A sum of squares for the transverse-field Ising model on an infinite zigzag ladder

Each site has a spin ½ with Pauli matrices X, Y, Z, and a string is a product of these. H is the sum of h over all shifts of the site numbers by multiples of 2. Enclose the ground-state energy per cell, e₀, for
  (a) h = Z₁Z₂ + Z₁Z₃ + Z₂Z₃ + Z₂Z₄ − 2X₁ − 3X₂
  (b) h = −2Z₁Z₂ − Z₁Z₃ − Z₂Z₃ − Z₂Z₄ − 5X₁ − 4X₂
  (c) h = −3Z₁Z₂ − Z₁Z₃ − 3Z₂Z₃ − 3Z₂Z₄ − 4X₁ − 4X₂

Bounds are rounded outwards (lower ones down, upper ones up). Unless stated otherwise, percentages come from the rounded numbers as printed.

(a) Giving each term its own lowest eigenvalue, e₀ ≥ −9. The aim is to write the energy as a constant plus squares A†A, whose means cannot be negative. H is unchanged by shifts. Average the ground state over them, and write ≃ between operators that then have equal means. In A†A, two strings with real coefficients leave a cross term only if they commute, and a relative factor i reverses that. Take
  A₁ = 6 + 4Z₂Z₄ − 6X₂ − Z₂Z₅
    A₁² = 89 + 48Z₂Z₄ − 72X₂ − 12Z₂Z₅ − 8Z₄Z₅ ≃ 89 + 48Z₂Z₄ − 72X₂ − 12Z₂Z₅ − 8Z₂Z₃
  A₂ = 2Z₂ + 3Z₃ + 9Z₄ + 2Z₅ − 8iY₄
    A₂†A₂ = 162 + 12Z₂Z₃ + 36Z₂Z₄ + 8Z₂Z₅ + 54Z₃Z₄ + 12Z₃Z₅ + 36Z₄Z₅ − 144X₄ ≃ 162 + 48Z₂Z₃ + 36Z₂Z₄ + 8Z₂Z₅ + 54Z₁Z₂ + 12Z₁Z₃ − 144X₂
  A₃ = 3Z₁ + Z₂ + 8Z₃ − 7iY₃
    A₃†A₃ = 123 + 6Z₁Z₂ + 48Z₁Z₃ + 16Z₂Z₃ − 112X₃ ≃ 123 + 6Z₁Z₂ + 48Z₁Z₃ + 16Z₂Z₃ − 112X₁
Let W = A₁² + 2A₂†A₂ + 2A₃†A₃, and compare it with the energy term by term:
operator | coefficient in W | in 120h
Z₁Z₂ | 2·54 + 2·6 = 120 | 120
Z₁Z₃ | 2·12 + 2·48 = 120 | 120
Z₂Z₃ | −8 + 2·48 + 2·16 = 120 | 120
Z₂Z₄ | 48 + 2·36 = 120 | 120
X₁ | 2·(−112) = −224 | −240
X₂ | −72 + 2·(−144) = −360 | −360
Z₂Z₅ | −12 + 2·8 = 4 | 0
1 | 89 + 2·162 + 2·123 = 659 | 0
So 120h ≃ W − 659 − 16X₁ − 4Z₂Z₅. As ⟨W⟩ ≥ 0 and no string's mean exceeds 1 in size, e₀ ≥ (−659 − 16 − 4)/120 = −679/120 ≥ −5.6584.

For an upper bound, take the state (unnormalized, with Z = 1 on ↑), repeated every two sites:
  4|↑↑⟩ + 5|↑↓⟩ + 5|↓↑⟩ + 4|↓↓⟩ on sites 1 and 2, with ⟨X₁⟩ = ⟨X₂⟩ = 40/41, ⟨Z₁⟩ = ⟨Z₂⟩ = 0, ⟨Z₁Z₂⟩ = −9/41
A term's mean is the product of its parts' means in the blocks. This gives ⟨h⟩ = −9/41 − 2·(40/41) − 3·(40/41) = −209/41 ≤ −5.0975.

Hence −5.6584 ≤ e₀ ≤ −5.0975, a gap of 11% of the trial energy's depth below the spectrum's mean (at 0). A ring of 12 sites gives −5.326 (uncertified). Of the unrounded lower bound's slack in that ring, in shares rounded to add up, the squares in turn hold 33%, 26%, 29%, and the leftover terms 12%.

(b) Term by term, e₀ ≥ −14. Average as before. Take
  A₁ = 2 − 2X₅ − Z₂Z₅
    A₁² = 9 − 8X₅ − 4Z₂Z₅ ≃ 9 − 8X₁ − 4Z₂Z₅
  A₂ = 12 − 3Z₂Z₄ − Z₃Z₄ − 2Z₄Z₅ − 10X₄
    A₂² = 258 − 72Z₂Z₄ − 24Z₃Z₄ − 48Z₄Z₅ − 240X₄ + 6Z₂Z₃ + 12Z₂Z₅ + 4Z₃Z₅ ≃ 258 − 72Z₂Z₄ − 24Z₁Z₂ − 42Z₂Z₃ − 240X₂ + 12Z₂Z₅ + 4Z₁Z₃
  A₃ = 8 − Z₂Z₃ − 3Z₃Z₄ − 2Z₃Z₅ − 8X₃
    A₃² = 142 − 16Z₂Z₃ − 48Z₃Z₄ − 32Z₃Z₅ − 128X₃ + 6Z₂Z₄ + 4Z₂Z₅ + 12Z₄Z₅ ≃ 142 − 4Z₂Z₃ − 48Z₁Z₂ − 32Z₁Z₃ − 128X₁ + 6Z₂Z₄ + 4Z₂Z₅
Let W = 5A₁² + A₂² + 2A₃²:
operator | in W | in 60h
Z₁Z₂ | −24 + 2·(−48) = −120 | −120
Z₁Z₃ | 4 + 2·(−32) = −60 | −60
Z₂Z₃ | −42 + 2·(−4) = −50 | −60
Z₂Z₄ | −72 + 2·6 = −60 | −60
X₁ | 5·(−8) + 2·(−128) = −296 | −300
X₂ | −240 | −240
Z₂Z₅ | 5·(−4) + 12 + 2·4 = 0 | 0
1 | 5·9 + 258 + 2·142 = 587 | 0
So 60h ≃ W − 587 − 10Z₂Z₃ − 4X₁. Thus e₀ ≥ (−587 − 10 − 4)/60 = −601/60 ≥ −10.0167.

For an upper bound, take the state, repeated every two sites:
  3|↑↑⟩ + 2|↑↓⟩ + 2|↓↑⟩ + 2|↓↓⟩ on sites 1 and 2, with ⟨X₁⟩ = ⟨X₂⟩ = 20/21, ⟨Z₁⟩ = ⟨Z₂⟩ = ⟨Z₁Z₂⟩ = 5/21
This gives ⟨h⟩ = −2·(5/21) − (5/21)·(5/21) − (5/21)·(5/21) − (5/21)·(5/21) − 5·(20/21) − 4·(20/21) = −1355/147 ≤ −9.2176.

Hence −10.0167 ≤ e₀ ≤ −9.2176, a gap of 8.7% of the trial energy's depth below the spectrum's mean (at 0). A ring of 12 sites gives −9.502. The squares hold 19%, 27%, 28%, and the leftover terms 26%.

(c) Term by term, e₀ ≥ −18. Average as before. Take
  A₁ = 4 − Z₂Z₄ − 2Z₃Z₄ − Z₄Z₅ − 2X₄ + iZ₂Y₃
    A₁†A₁ = 27 − 8Z₂Z₄ − 16Z₃Z₄ − 8Z₄Z₅ − 16X₄ + 4Z₂Z₃ + 2Z₂Z₅ + 4Z₃Z₅ − 4Z₂X₃Z₄ ≃ 27 − 8Z₂Z₄ − 16Z₁Z₂ − 4Z₂Z₃ − 16X₂ + 2Z₂Z₅ + 4Z₁Z₃ − 4Z₂X₃Z₄
  A₂ = 4 − Z₂Z₄ − 4X₃ − 2iZ₁Y₃ − 2iZ₂Y₃
    A₂†A₂ = 41 − 8Z₂Z₄ − 32X₃ + 8Z₂X₃Z₄ − 16Z₁Z₃ − 16Z₂Z₃ + 8Z₁Z₂ ≃ 41 − 8Z₂Z₄ − 32X₁ + 8Z₂X₃Z₄ − 16Z₁Z₃ − 16Z₂Z₃ + 8Z₁Z₂
  A₃ = 1 − Z₂Z₅
    A₃² = 2 − 2Z₂Z₅
Let W = 2A₁†A₁ + A₂†A₂ + 2A₃²:
operator | in W | in 8h
Z₁Z₂ | 2·(−16) + 8 = −24 | −24
Z₁Z₃ | 2·4 − 16 = −8 | −8
Z₂Z₃ | 2·(−4) − 16 = −24 | −24
Z₂Z₄ | 2·(−8) − 8 = −24 | −24
X₁ | −32 | −32
X₂ | 2·(−16) = −32 | −32
Z₂Z₅ | 2·2 + 2·(−2) = 0 | 0
Z₂X₃Z₄ | 2·(−4) + 8 = 0 | 0
1 | 2·27 + 41 + 2·2 = 99 | 0
So 8h ≃ W − 99. As ⟨W⟩ ≥ 0, e₀ ≥ −99/8 = −12.375.

For an upper bound, take these blocks side by side, repeated every two sites:
  4|↑⟩ + |↓⟩ on site 1, with ⟨X₁⟩ = 8/17, ⟨Z₁⟩ = 15/17
  6|↑⟩ + |↓⟩ on site 2, with ⟨X₂⟩ = 12/37, ⟨Z₂⟩ = 35/37
This gives ⟨h⟩ = −3·(15/17)·(35/37) − (15/17)·(15/17) − 3·(35/37)·(15/17) − 3·(35/37)·(35/37) − 4·(8/17) − 4·(12/37) ≤ −11.6505.

Hence −12.375 ≤ e₀ ≤ −11.6505, a gap of 6.2% of the trial energy's depth below the spectrum's mean (at 0). A ring of 12 sites gives −11.682. The squares hold 34%, 52%, 14%.